Building Bazley's bound for ¹Ag, ³B₂u and ¹B₂u in Li₂H₂⁶⁺ (60° rhombus, R = 1.25 bohr)

Two electrons move in the continuum around fixed nuclei: H(1), Li(1), H(2) and Li(2) go round a rhombus of side R, whose angle at H(1) is 60°, where R = 1.25. In atomic units Ĥ = h₁ + h₂ + 1/r₁₂, with h = −∇²/2 − 1/r_H(1) − 3/r_Li(1) − 1/r_H(2) − 3/r_Li(2). Energies omit the nuclear repulsion, 4·3/1.25 + 9/1.25 + 1/2.165 ≈ 17.262. The point group is D2h, with H(1) at (1.08, 0, 0), Li(1) at (0, 0.63, 0), H(2) at (−1.08, 0, 0) and Li(2) at (0, −0.63, 0). In each of the sectors ¹Ag (totally symmetric), ³B₂u (transforming like y) and ¹B₂u, the levels are E₀ ≤ E₁ ≤ …, with each multiplet counted once. Which configurations carry the lower bound on E₀?

Bounds are rounded outwards (lower ones down, upper ones up). Gaps and percentages come from the printed numbers.

The states of h below −2.4 are counted by the eigenvalues above 1 of its Birman–Schwinger kernel. Expanding that in 1540 Sturmians, with a bound on the rest, shows that eigenvalue number 14 is at most 0.969, so there are only 13: 4×ag + 2×b₂u + 2×b₃u + 2×b₁u + b₁g + b₃g + b₂g. Gaussian orbitals |i⟩ approximate those, and 3×ag + b₃u + 2×b₂u + b₁g + b₃g + b₂g + b₁u more, marked °, allow for correlation. Bounds on their residuals prove h ≥ Σ eᵢ|i⟩⟨i| − 2.4(1 − P), where P projects on all 23. These are the main ones used below, with their radius about the centre of charge, their mean inverse distance from each kind of centre (which shows where they sit) and their e:

orbital | √⟨r²⟩ | ⟨1/r_H(1)⟩ | ⟨1/r_Li(1)⟩ | e
1ag | 0.737 | 0.85 | 1.87 | −9.071
1b₂u | 0.839 | 0.79 | 2.06 | −7.855
2ag | 1.3 | 1.06 | 1.02 | −4.355
3ag | 1.5 | 0.64 | 0.90 | −3.850
2b₂u | 1.9 | 0.54 | 0.78 | −3.266
4ag | 1.7 | 0.69 | 0.69 | −3.102
5ag° | 1.5 | 0.87 | 1.42 | −2.065
6ag° | 1.6 | 0.68 | 1.05 | −1.975
7ag° | 1.6 | 0.95 | 1.15 | −1.291
4b₂u° | 1.6 | 0.65 | 1.55 | −1.268

Without repulsion a configuration has its bare energy, the sum of its e. A state with an electron outside P is only known to lie above −9.071 − 2.4 = −11.471, a ceiling on every bound from these orbitals. Bazley's projection restores part of the repulsion: by Cauchy–Schwarz, 1/r₁₂ is at least the operator that is (Q r₁₂ Q)⁻¹ on a set Q of configurations and 0 elsewhere, so that replacement lowers every level. A bound is set either by an eigenvalue of the matrix inside Q or by something left outside. Q starts from the lowest configuration. Each later step adds the lowest one outside if that holds the bound down, and otherwise the one that gains most at that step. The first few give a certificate: with their bare energies D on a diagonal and a rounded matrix M ≥ Q r₁₂ Q, completing squares in D + M⁻¹ − x leaves as many negative ones as there are eigenvalues below x. That is done with the exact M⁻¹ and shown rounded, without terms under 0.0005, and rounding M and x can leave it a little below the table's row for the same configurations. The conclusions use each table's last row, and not these short certificates.

¹Ag has 7·8/2 (ag⊗ag) + 4·5/2 (b₂u⊗b₂u) + 3·4/2 (b₃u⊗b₃u) + 3·4/2 (b₁u⊗b₁u) + 2·3/2 (b₁g⊗b₁g) + 2·3/2 (b₃g⊗b₃g) + 2·3/2 (b₂g⊗b₂g) = 59 configurations. From above, 128 correlated Gaussians give −16.8704, which leaves 1.2716 to recover from bare (1ag)².

added to Q | its bare energy | bound set by | E₀ ≥ | recovered
(1ag)² | −9.071 − 9.071 = −18.142 | Q's matrix | −17.087 | 83.0%
(1b₂u)² | −7.855 − 7.855 = −15.710 | Q's matrix | −17.026 | 87.8%
1ag 3ag | −9.071 − 3.850 = −12.921 | Q's matrix | −17.003 | 89.6%
1ag 6ag° | −9.071 − 1.975 = −11.046 | Q's matrix | −16.986 | 90.9%
1ag 2ag | −9.071 − 4.355 = −13.426 | Q's matrix | −16.980 | 91.4%
1ag 5ag° | −9.071 − 2.065 = −11.136 | Q's matrix | −16.974 | 91.9%
1b₂u 2b₂u | −7.855 − 3.266 = −11.121 | Q's matrix | −16.970 | 92.2%
all 59 |  | Q's matrix | −16.926 | 95.6%

For the first three, with x = −17.005:

rows of M | rows of M⁻¹, to four decimals | diagonal of D + M⁻¹ − x
0.948  −0.307  −0.210 | 1.1861  0.3220  0.1217 | 0.0491
−0.307  1.055  0.201 | 0.3220  1.0598  −0.0960 | 2.3548
−0.210  0.201  1.515 | 0.1217  −0.0960  0.6897 | 4.7737

The quadratic form is about 4.774(v₃ + 0.025v₁ − 0.020v₂)² + 2.353(v₂ + 0.138v₁)² + 0.0012v₁². Outside Q nothing is below 1ag 2ag at −13.426, so E₀ ≥ −17.005, against the table's −17.003.

³B₂u has 7·4 (ag⊗b₂u) + 3·2 (b₃u⊗b₁g) + 3·2 (b₁u⊗b₃g) = 40 configurations. From above, 128 correlated Gaussians give −16.0935, which leaves 0.8325 to recover from bare 1ag 1b₂u.

added to Q | its bare energy | bound set by | E₀ ≥ | recovered
1ag 1b₂u | −9.071 − 7.855 = −16.926 | Q's matrix | −16.166 | 91.3%
1b₂u 3ag | −7.855 − 3.850 = −11.705 | Q's matrix | −16.143 | 94.1%
1b₂u 6ag° | −7.855 − 1.975 = −9.830 | Q's matrix | −16.127 | 96.0%
1ag 2b₂u | −9.071 − 3.266 = −12.337 | Q's matrix | −16.122 | 96.6%
1ag 4b₂u° | −9.071 − 1.268 = −10.339 | Q's matrix | −16.117 | 97.2%
1b₂u 2ag | −7.855 − 4.355 = −12.210 | Q's matrix | −16.116 | 97.3%
3ag 4b₂u° | −3.850 − 1.268 = −5.118 | Q's matrix | −16.115 | 97.4%
all 40 |  | Q's matrix | −16.106 | 98.5%

For the first three, with x = −16.129:

rows of M | rows of M⁻¹, to four decimals | diagonal of D + M⁻¹ − x
1.317  −0.272  −0.148 | 0.8049  0.1593  0.1133 | 0.0079
−0.272  1.656  −0.396 | 0.1593  0.6732  0.1804 | 5.0972
−0.148  −0.396  1.608 | 0.1133  0.1804  0.6768 | 6.9758

The quadratic form is about 6.976(v₃ + 0.016v₁ + 0.026v₂)² + 5.093(v₂ + 0.031v₁)² + 0.0013v₁². Outside Q nothing is below 1ag 2b₂u at −12.337, so E₀ ≥ −16.129, against the table's −16.127.

¹B₂u has 7·4 (ag⊗b₂u) + 3·2 (b₃u⊗b₁g) + 3·2 (b₁u⊗b₃g) = 40 configurations. From above, 128 correlated Gaussians give −15.1274, which leaves 1.7986 to recover from bare 1ag 1b₂u.

added to Q | its bare energy | bound set by | E₀ ≥ | recovered
1ag 1b₂u | −9.071 − 7.855 = −16.926 | Q's matrix | −15.500 | 79.3%
1b₂u 2ag | −7.855 − 4.355 = −12.210 | Q's matrix | −15.461 | 81.5%
1ag 2b₂u | −9.071 − 3.266 = −12.337 | Q's matrix | −15.431 | 83.1%
1ag 4b₂u° | −9.071 − 1.268 = −10.339 | Q's matrix | −15.397 | 85.0%
1b₂u 5ag° | −7.855 − 2.065 = −9.920 | Q's matrix | −15.365 | 86.8%
1b₂u 7ag° | −7.855 − 1.291 = −9.146 | Q's matrix | −15.351 | 87.6%
1b₂u 4ag | −7.855 − 3.102 = −10.957 | Q's matrix | −15.343 | 88.0%
all 40 |  | Q's matrix | −15.282 | 91.4%

For the first three, with x = −15.434:

rows of M | rows of M⁻¹, to four decimals | diagonal of D + M⁻¹ − x
0.702  −0.180  −0.167 | 1.5084  0.1976  0.1398 | 0.0164
−0.180  1.420  −0.065 | 0.1976  0.7312  0.0425 | 3.9552
−0.167  −0.065  1.894 | 0.1398  0.0425  0.5418 | 3.6388

The quadratic form is about 3.955(v₂ + 0.050v₁ + 0.011v₃)² + 3.638(v₃ + 0.038v₁)² + 0.0013v₁². Outside Q nothing is below 1b₂u 3ag at −11.705, so E₀ ≥ −15.434, against the table's −15.431.

Taking out of the full Q every configuration with an orbital of one symmetry lowers the bounds by:

orbitals | ¹Ag | ³B₂u | ¹B₂u
ag | 1.216 (to bare (1ag)²) | 0.820 (to bare 1ag 1b₂u) | 1.644 (to bare 1ag 1b₂u)
b₂u | 0.076 | 0.820 (to bare 1ag 1b₂u) | 1.644 (to bare 1ag 1b₂u)
b₁u | 0.011 | 0.002 | 0.018
b₃u | 0.010 | 0.002 | 0.018
b₁g | 0.002 | 0.002 | 0.018
b₃g | 0.002 | 0.002 | 0.018
b₂g | under 0.001 | unused | unused

The full bounds took 21 s. In the vector that attains each (uncertified), the slack comes from the projected repulsion and from replacing h by e. Those two parts reach from the unrounded bound up to that vector's own true energy, and so need not add up to the gap to the Gaussians' upper bound. That gap is also given relative to the ionization energy (the ion's ground energy, from a separate trial function, less this level's upper bound: −9.070 + 16.870 = 7.800 for ¹Ag, −9.070 + 16.093 = 7.023 for ³B₂u, −9.070 + 15.127 = 6.057 for ¹B₂u).

sector | leading weights | true − projected repulsion | ⟨h₁ + h₂⟩ − bare | gap
¹Ag | (1ag)² 0.967, (1b₂u)² 0.029, 1ag 3ag 0.0016 | 1.1851 − 1.1256 = 0.0595 | 0.0035 | 0.0556 (0.71%)
³B₂u | 1ag 1b₂u 0.998, 1b₂u 3ag 0.0010, 1ag 2b₂u 0.00028 | 0.8195 − 0.8104 = 0.0091 | 0.0031 | 0.0125 (0.18%)
¹B₂u | 1ag 1b₂u 0.987, 1b₂u 2ag 0.0051, 1ag 2b₂u 0.0038 | 1.7419 − 1.5763 = 0.1656 | 0.0090 | 0.1546 (2.6%)